The ground-state spin of Mn₁₂ as a 12-site fragment of the triangular lattice

All 12 sites are Mn²⁺ (s = 5/2). H = Σ J Sᵢ·Sⱼ over 17 bonds (model values, cm⁻¹):
J = 6 on 1–2, 1–4, 1–5, 2–5, 3–4, 3–7, 4–5, 4–7, 5–8, 6–9, 6–10, 8–9, 8–11, 8–12, 9–10, 9–12, 11–12
Without diagonalizing, which total spin from 0 to 30 has the least energy E(S)? M is the total Sᶻ.

Bounds are rounded outwards (lower ones down, upper ones up). Differences and the percentage come from the printed bounds.

Lieb–Mattis fails on the loop 1–2–5–1, with its 3 antiferromagnetic bonds. A best collinear state turns 2, 4, 6, 8, 12 down and frustrates 1–5, 3–7, 8–12, 9–10, for an energy −637.5 + 2×150 = −337.5 and |M| = 5. Others tie with it at |M| = 0. A matrix-product state certifies E(0) ≤ −448.95. Any sector with a lower bound above that is out.

Split H − 15M into solvable pieces, whose minima add up to a lower bound. S(A) sums the spins on the sites A, and a ⊗ b → c gives the sizes of two spins and of their sum. M′ is a piece's own M:
  6 S₅·S₈ is least at 5/2 ⊗ 5/2 → 0: 6×(−8.75) = −52.5
  6 S₄·S(1,5) is least at 5/2 ⊗ 5 → 5/2: 6×(−15) = −90; likewise S₉·S(8,12)
  3 S(1,2,5)² − 15M′ is least at spin 3/2: 3×3.75 − 15×(3/2) = −11.25; likewise S(8,11,12)²
  3 S(3,4,7)² − 15M′ is least at spin 3/2: 3×3.75 − 15×(3/2) = −11.25; likewise S(6,9,10)²
The pieces' fields total 15 on every site. Subtract the squares' s(s+1) terms, 315. The sum is −52.5 − 2×90 − 2×11.25 − 2×11.25 − 315 = −592.5, so at M = S, E(S) ≥ −592.5 + 15S. That reaches −448.95 at S ≈ 9.57, and excludes S ≥ 10.

A moment bound minimizes ⟨H⟩ requiring only ⟨O†O⟩ ≥ 0 for spin polynomials O of a given degree (at degree 3, scalars and vectors on connected sites), and that S² acts as S(S+1) in the moments used. Optimality adds two facts about a sector's lowest state: ⟨[H, Sᵢ·Sⱼ×Sₖ]⟩ = 0, and ⟨[O, [H, O]]⟩ ≥ 0 for O = Σ c Sᵢ·Sⱼ. Certified bounds on E(S) (costs are for S = 0), with a dash where one wasn't run:
S | multiplets | degree 1 (26 moments, <0.1 s) ≥ | degree 2 (654, 0.5 s) ≥ | + optimality (654, 1 s) ≥ | + degree 3 (2015, 5 s) ≥ | trial ≤
0 | 1,949,156 | −525.01 | −450.41 | −450.09 | −449.08 | −448.95
1 | 5,696,691 | −524.86 | −450.19 | −449.85 | −448.56 | −448.22
2 | 9,010,561 | −523.99 | −448.75 | – | – | –
3 | 1.2×10⁷ | −521.87 | −445.47 | – | – | –
4 | 1.3×10⁷ | −518.21 | −440.33 | – | – | –
5 | 1.4×10⁷ | −512.86 | −433.33 | – | – | –
6 | 1.5×10⁷ | −505.77 | −424.46 | – | – | –
7 | 1.4×10⁷ | −496.90 | −413.73 | – | – | –
8 | 1.3×10⁷ | −486.24 | −401.18 | – | – | –
9 | 1.1×10⁷ | −473.82 | −386.83 | – | – | –
The spins not listed are already excluded.

Degree 1 removes none; degree 2 removes S = 2 to 9; optimality removes none; degree 3 removes S = 1. E(0) is enclosed to 0.13 cm⁻¹ (0.029% of 448.95). So the ground state has S = 0. The lowest level of another spin lies between −448.75 + 448.95 = 0.2 and −448.22 + 449.08 = 0.86 cm⁻¹ higher.

Uncertified, symmetrized ⟨Sᵢ·Sⱼ⟩ at S = 0 in the last relaxation (trial state in brackets), for one bond of each symmetry class: −7.61 (−7.65) on 1–2, −6.99 (−7.03) on 1–4, 5.45 (5.56) on 1–5, −6.55 (−6.57) on 2–5, −3.01 (−3.00) on 3–4, −5.74 (−5.75) on 3–7, −6.36 (−6.39) on 4–5, −7.18 (−7.18) on 5–8.